Quantum Max Cut on a 4-regular graph with 10 vertices and 20 edges

On 10 qubits, hᵢⱼ = (1 − SWAPᵢⱼ)/2 projects on a singlet. Bound the top eigenvalue λ of Σ hᵢⱼ over the 20 edges 1–2, 1–3, 1–4, 1–7, 2–3, 2–6, 2–10, 3–4, 3–5, 4–5, 4–8, 5–6, 5–10, 6–7, 6–9, 7–8, 7–9, 8–9, 8–10, 9–10.

Bounds are rounded outwards (lower ones down, upper ones up). Percentages come from the printed bounds, and the share of λ that the matching achieves is rounded down.

Any state's score bounds λ from below. A maximum cut, {1,3,6,8,10} | {2,4,5,7,9}, misses 1–3, 4–5, 7–9, 8–10, and scores 16/2 as a product state. Singlets on the matching 1–7, 2–10, 3–5, 4–8, 6–9 leave 1/4 on the other edges, and score 5 + 15/4 = 8.75.

From above, a star of d edges has Σh ≤ (d+1)/2, so the positive parts of 2⟨h⟩ − 1 form a fractional matching. Its dual, yᵢ + yⱼ ≥ 1 with y = 1/2 on every vertex, gives λ ≤ (20 + 5)/2 = 12.5.

Squares of Hermitian operators are nonnegative, and expand by h² = h and {hᵢⱼ, hᵢₖ} = (hᵢⱼ + hᵢₖ − hⱼₖ)/2. Images are under the 4 symmetries generated by (1 4)(2 5)(6 10)(7 8) and (1 7)(2 6)(3 9)(4 8)(5 10).
  (8 − 2h₁,₂ − 3h₁,₃ − 4(h₁,₄ + h₁,₇))² = 64 − 17h₁,₂ − 24h₁,₃ − 30(h₁,₄ + h₁,₇) − 3h₂,₃ − 4(h₂,₄ + h₂,₇) − 6(h₃,₄ + h₃,₇) − 8h₄,₇, weight 12, 4 images
  (9 − 2h₁,₂ − 4(h₂,₃ + h₂,₆ + h₂,₁₀))² = 81 − 20h₁,₂ − 36(h₂,₃ + h₂,₆ + h₂,₁₀) − 4(h₁,₃ + h₁,₆ + h₁,₁₀) − 8(h₃,₆ + h₃,₁₀ + h₆,₁₀), weight 10, 4 images
  (3 − 2(h₁,₂ + h₁,₃ + h₂,₃))² = 9 − 6(h₁,₂ + h₁,₃ + h₂,₃), weight 53, 4 images
The weighted sum is ≥ 0, with constant 4×12×64 + 4×10×81 + 4×53×9 = 8220. Dropping non-edges, each coefficient of −h should reach 720:
  1–2, 4–5, 6–7, 8–10: 12×17 + 10×20 + 53×6 = 722
  1–3, 3–4, 7–9, 8–9: 12×24 + 12×6 + 10×4 + 53×6 = 718, short by 2 each
  1–4, 7–8: 2×12×30 = 720
  1–7, 4–8: 2×12×30 = 720
  2–3, 3–5, 6–9, 9–10: 12×3 + 10×36 + 53×6 = 714, short by 6 each
  2–6, 5–10: 2×10×36 = 720
  2–10, 5–6: 2×10×36 = 720
Since h ≤ 1, λ ≤ (8220 + 32)/720 < 11.4612.

Diagonalization certifies 10.62011 ≤ λ ≤ 10.62012. Measured from the lower end, the stars are 18% off and these squares 7.9%. At level k of a hierarchy, a semidefinite program finds the best sum of squares of degree-k polynomials in Paulis or swaps:
  Pauli level 1 (15 moments): λ ≤ 14.4973, 37% off
  swap level 1 (193 moments): λ ≤ 10.7656, 1.4% off
  Pauli level 2 (193 moments, 0.1 s): λ ≤ 10.6730, 0.50% off
  swap level 1 plus products of two edges (993 moments, 2 s): λ ≤ 10.62012, <0.001% off

Uncertified ⟨h⟩ at swap level 1 (in brackets, the top eigenstate), for one edge of each symmetry class: 0.38 (0.34) on 1–2, 0.34 (0.29) on 1–3, 0.66 (0.70) on 1–4, 0.73 (0.75) on 1–7, 0.67 (0.70) on 2–3, 0.63 (0.64) on 2–6, 0.60 (0.58) on 2–10. The relaxation puts 12.002 on the 36 pairs within {1…8,10}, where a total spin ≥ 1/2 allows (9 − 1)(9 + 3)/8 = 12. That constraint with its symmetry images gains almost nothing.

Total spin 5 scores 0. For each lower total spin S, the top eigenvalue, and its bound from swap level 1 with ⟨hS²⟩ = S(S+1)⟨h⟩ imposed:
  S = 4, irrep [9,1], dimension 10 − 1 = 9: x/2 ≈ 3.381, where x³ − 14x² + 59x − 68 = 0; bound 3.473
  S = 3, irrep [8,2], dimension 45 − 10 = 35: 6.221; bound 6.498
  S = 2, irrep [7,3], dimension 120 − 45 = 75: 8.396; bound 8.691
  S = 1, irrep [6,4], dimension 210 − 120 = 90: 9.850; bound 10.107
  S = 0, irrep [5,5], dimension 252 − 210 = 42: 10.620; bound 10.762
Only S = 0 has a bound reaching λ.

By the printed squares alone, the matching achieves 8.75/11.4612 ≥ 76.3% of λ.